Casimir bounds for a Heisenberg magnet on the infinite square lattice of coupled ladders

Site i has spin sᵢ and spin vector Sᵢ (ħ = 1), for which its name also stands. Letters name the sites of a cell, subscripts give the cell's coordinates, and H is the sum of h over all translations. Enclose the ground-state energy per cell, e₀, for
  (a) h = a₀₀·b₀₀ + 2a₁₀·b₀₀ + a₀₀·a₀₁ + b₀₀·b₀₁, with all spins 3/2
  (b) h = 3a₀₀·b₀₀ − a₁₀·b₀₀ + 3a₀₀·a₀₁ + 3b₀₀·b₀₁, with all spins 1
  (c) h = 4a₀₀·b₀₀ + 2a₁₀·b₀₀ + a₀₀·a₀₁ + b₀₀·b₀₁, with all spins 5/2

(a) Giving each term its own lowest eigenvalue, e₀ ≥ −75/4. Larger blocks can do better, and the addition of angular momenta solves some of them. Translates of a term count as the same term.

If the spins of two groups of sites add up to p ≥ q, the scalar product of their spin vectors is at least −q(p + 1). Allowing stars (a site with some of its neighbours), write h as the sum of the left sides in
  a₁₀·b₀₀ ≥ −(3/2)·(5/2) = −15/4
  (1/2)a₁₁·(a₁₀ + b₀₁ + b₁₁ + a₁₂) ≥ −(1/2)·(3/2)·7 = −21/4
  (1/2)b₀₁·(b₀₀ + a₀₁ + a₁₁ + b₀₂) ≥ −21/4
The shared terms add up: 1 + 1/2 + 1/2 = 2 for a₁₀·b₀₀; (1/2)·2 = 1 for a₀₀·a₀₁, b₀₀·b₀₁; 1/2 + 1/2 = 1 for a₀₀·b₀₀. So e₀ ≥ −57/4 = −14.25. Allowing bipartite blocks (two groups with every bond between them) gains nothing.

For an upper bound, take the state, repeated under the translations (x, y) with y even, with
  a₀₀ᶻ = b₀₁ᶻ = 3/2, a₀₁ᶻ = b₀₀ᶻ = −3/2
A bond between separate factors of the state gives ⟨Sᵢᶻ⟩⟨Sⱼᶻ⟩. Two cells give e₀ ≤ [(3/2)·(−3/2) + 2·(−3/2)·(3/2) + (3/2)·(−3/2) + (−3/2)·(3/2) + (−3/2)·(3/2) + 2·(3/2)·(−3/2) + (−3/2)·(3/2) + (3/2)·(−3/2)]/2 = −45/4 = −11.25.

Hence −14.25 ≤ e₀ ≤ −11.25, a gap of 27% of the trial energy's depth below the spectrum's mean (at 0).

(b) Term by term, e₀ ≥ −19.

Allowing stars, write h as the sum of the left sides in
  −a₁₀·b₀₀ ≥ −1
  (3/2)a₀₁·(a₀₀ + b₀₁ + a₀₂) ≥ −(3/2)·1·4 = −6
  (3/2)b₀₁·(b₀₀ + a₀₁ + b₀₂) ≥ −6
Here (3/2)·2 = 3 for a₀₀·a₀₁, b₀₀·b₀₁; 3/2 + 3/2 = 3 for a₀₀·b₀₀. So e₀ ≥ −13. Allowing bipartite blocks gains nothing.

For an upper bound, take the state, repeated under the translations (x, y) with x + y even, with
  a₀₀ᶻ = b₁₀ᶻ = −1, a₀₁ᶻ = b₀₀ᶻ = 1
Two cells give e₀ ≤ [3·(−1) − 1 + 3·(−1) + 3·(−1) + 3·(−1) − (−1)·(−1) + 3·(−1) + 3·(−1)]/2 = −10.

Hence −13 ≤ e₀ ≤ −10, a gap of 30% of the trial energy's depth below the spectrum's mean (at 0).

(c) Term by term, e₀ ≥ −70.

Allowing stars, write h as the sum of the left sides in
  2a₀₀·b₀₀ ≥ −2·(5/2)·(7/2) = −35/2
  a₁₀·(b₀₀ + b₁₀) ≥ −(5/2)·6 = −15
  (1/2)a₁₁·(a₁₀ + b₀₁ + b₁₁ + a₁₂) ≥ −(1/2)·(5/2)·11 = −55/4
  (1/2)b₀₁·(b₀₀ + a₀₁ + a₁₁ + b₀₂) ≥ −55/4
Here 2 + 1 + 1/2 + 1/2 = 4 for a₀₀·b₀₀; 1 + 1/2 + 1/2 = 2 for a₁₀·b₀₀; (1/2)·2 = 1 for a₀₀·a₀₁, b₀₀·b₀₁. So e₀ ≥ −60. Allowing bipartite blocks gains nothing.

For an upper bound, take the state, repeated under the translations (x, y) with y even, with
  a₀₀ᶻ = b₀₁ᶻ = 5/2, a₀₁ᶻ = b₀₀ᶻ = −5/2
Two cells give e₀ ≤ [4·(5/2)·(−5/2) + 2·(−5/2)·(5/2) + (5/2)·(−5/2) + (−5/2)·(5/2) + 4·(−5/2)·(5/2) + 2·(5/2)·(−5/2) + (−5/2)·(5/2) + (5/2)·(−5/2)]/2 = −50.

Hence −60 ≤ e₀ ≤ −50, a gap of 20% of the trial energy's depth below the spectrum's mean (at 0).